Testing a bound from the variance for a hindered plane rotor

(a) A plane rotor has H = −d²/dθ² + V with V = −(1/4) cos θ − cos 2θ − cos 3θ, on 2π-periodic functions and in units of its rotational constant. E₀ is its lowest energy. The ground state has no node, so work among states even in θ. With c = cos θ ∈ [−1, 1], V = −4c³ − 2c² + 11c/4 + 1. The state ψ = 1 − c has mean energy η and variance σ². Let C = η − σ², which is Temple's formula with the free problem's first spacing. Prove or refute the claim E₀ ≥ C.
(b) As in (a), with V = −(1/4) cos θ − 2 cos 2θ − cos 3θ (which becomes −4c³ − 4c² + 11c/4 + 2).

Bounds are rounded outwards (lower ones down, upper ones up), and in the proof C is rounded towards E₀. Gaps and percentages come from the rounded numbers as printed.

(a) For ψ = 1 − c, Hψ = 4c⁴ − 2c³ − 19c²/4 + 3c/4 + 1. Averaging over the normalized measure, ⟨cⁿ⁺²⟩/⟨cⁿ⟩ = (n + 1)/(n + 2) and odd moments vanish, so ⟨c²⟩ = 1/2, ⟨c⁴⟩ = 3/8, ⟨c⁶⟩ = 5/16 and ⟨c⁸⟩ = 35/128. Then
  ‖ψ‖² = ⟨c² − 2c + 1⟩ = 1/2 + 1 = 3/2
  (ψ, Hψ) = ⟨−4c⁵ + 6c⁴ + 11c³/4 − 11c²/2 − c/4 + 1⟩ = 9/4 − 11/4 + 1 = 1/2
  ‖Hψ‖² = ⟨16c⁸ − 16c⁷ − 34c⁶ + 25c⁵ + 441c⁴/16 − 89c³/8 − 143c²/16 + 3c/2 + 1⟩ = 35/8 − 85/8 + 1323/128 − 143/32 + 1 = 79/128
so η = (1/2)/(3/2) = 1/3 and σ² = (79/128)/(3/2) − (1/3)² = 173/576. So C = 1/3 − (173/576) = 19/576 > 0.032. Temple's inequality would need a proof that the rest of the spectrum in this sector lies above 1/3 + 1 = 4/3.

Take ψ = 1 + c/2, so that ψ′ = −(1/2) sin θ. Averaging over the normalized measure, ⟨cⁿ⁺²⟩/⟨cⁿ⟩ = (n + 1)/(n + 2) and odd moments vanish, so ⟨c²⟩ = 1/2 and ⟨c⁴⟩ = 3/8. Then
  norm = ⟨c²/4 + c + 1⟩ = 1/8 + 1 = 9/8
  kinetic = ⟨−c²/4 + 1/4⟩ = −1/8 + 1/4 = 1/8
  potential = ⟨−c⁵ − 9c⁴/2 − 85c³/16 + c² + 15c/4 + 1⟩ = −27/16 + 1/2 + 1 = −3/16
and E₀ ≤ (1/8 − 3/16)/(9/8) = −1/18 < −0.055. That is less than C, so the claim is false.

A valid lower bound. For real W(θ), integrating ‖ψ′ + Wψ‖² by parts gives H = A†A + U, with A = d/dθ + W and U = V + W′ − W². As A†A ≥ 0, E₀ ≥ inf U, and a number lies under U if the difference can be written with no negative term. With W = ac² sin θ, U = a²c⁶ − a²c⁴ + (3a − 4)c³ − 2c² + (11/4 − 2a)c + 1, and inf U is largest near a = 1.25. For W = (5c²/4) sin θ,
  W′ = 15c³/4 − 5c/2 and W² = 25c⁴/16 − 25c⁶/16
  U = 25c⁶/16 − 25c⁴/16 − c³/4 − 2c² + c/4 + 1
  U + 1 = 25c⁶/16 − 25c⁴/16 − c³/4 − 2c² + c/4 + 2 = (c + 1)(1 − c)[(c + 1)[(1 − c)(25c²/16 + 25/16) + 1/4] + 3/16] ≥ 0
so E₀ ≥ −1.

So −1.000 ≤ E₀ ≤ −0.055, a gap of 49% of the zero-point energy (1.92). Numerically (uncertified) E₀ ≈ −0.3259. On the same scale the lower bound misses it by 35%, and the upper by 14%. C ≈ 0.0330 lies above the numerical E₀ by 19% of that scale. The next level in this sector is near 0.507, against η ≈ 0.333.

(b) For ψ = 1 − c, Hψ = 4c⁴ − 27c²/4 − c/4 + 2. Averaging over the normalized measure, ⟨cⁿ⁺²⟩/⟨cⁿ⟩ = (n + 1)/(n + 2) and odd moments vanish, so ⟨c²⟩ = 1/2, ⟨c⁴⟩ = 3/8, ⟨c⁶⟩ = 5/16 and ⟨c⁸⟩ = 35/128. Then
  ‖ψ‖² = ⟨c² − 2c + 1⟩ = 1/2 + 1 = 3/2
  (ψ, Hψ) = ⟨−4c⁵ + 4c⁴ + 27c³/4 − 13c²/2 − 9c/4 + 2⟩ = 3/2 − 13/4 + 2 = 1/4
  ‖Hψ‖² = ⟨16c⁸ − 54c⁶ − 2c⁵ + 985c⁴/16 + 27c³/8 − 431c²/16 − c + 4⟩ = 35/8 − 135/8 + 2955/128 − 431/32 + 4 = 143/128
so η = (1/4)/(3/2) = 1/6 and σ² = (143/128)/(3/2) − (1/6)² = 413/576. So C = 1/6 − (413/576) = −317/576 > −0.56. Temple's inequality would need a proof that the rest of the spectrum in this sector lies above 1/6 + 1 = 7/6.

Take ψ = 1 + 2c + 2c², so that ψ′ = (−4c − 2) sin θ. Averaging over the normalized measure, ⟨cⁿ⁺²⟩/⟨cⁿ⟩ = (n + 1)/(n + 2) and odd moments vanish, so ⟨c²⟩ = 1/2, ⟨c⁴⟩ = 3/8 and ⟨c⁶⟩ = 5/16. Then
  norm = ⟨4c⁴ + 8c³ + 8c² + 4c + 1⟩ = 3/2 + 4 + 1 = 13/2
  kinetic = ⟨−16c⁴ − 16c³ + 12c² + 16c + 4⟩ = −6 + 6 + 4 = 4
  potential = ⟨−16c⁷ − 48c⁶ − 53c⁵ − 18c⁴ + 18c³ + 23c² + 43c/4 + 2⟩ = −15 − 27/4 + 23/2 + 2 = −33/4
and E₀ ≤ (4 − 33/4)/(13/2) = −17/26 < −0.65. That is less than C, so the claim is false.

A valid lower bound. With W = (bc + a) sin θ, U = b²c⁴ + (2ab − 4)c³ + (a² − b² + 2b − 4)c² + (−2ab + a + 11/4)c − a² − b + 2, and inf U is largest near a = 0.687 and b = 1.47. For W = (3c/2 + 3/4) sin θ,
  W′ = 3c² + 3c/4 − 3/2 and W² = −9c⁴/4 − 9c³/4 + 27c²/16 + 9c/4 + 9/16
  U = 9c⁴/4 − 7c³/4 − 43c²/16 + 5c/4 − 1/16
  U + 511/432 = 9c⁴/4 − 7c³/4 − 43c²/16 + 5c/4 + 121/108 = (c + 2/3)²[(9/4)(c − 19/18)² + 1/72] + c²/8 ≥ 0
so E₀ ≥ −511/432 > −1.19.

So −1.19 ≤ E₀ ≤ −0.65, a gap of 22% of the zero-point energy (2.43). Numerically (uncertified) E₀ ≈ −0.816. On the same scale the lower bound misses it by 15%, and the upper by 6.8%. C ≈ −0.550 lies above the numerical E₀ by 11% of that scale. The next level in this sector is near 0.117, against η ≈ 0.167.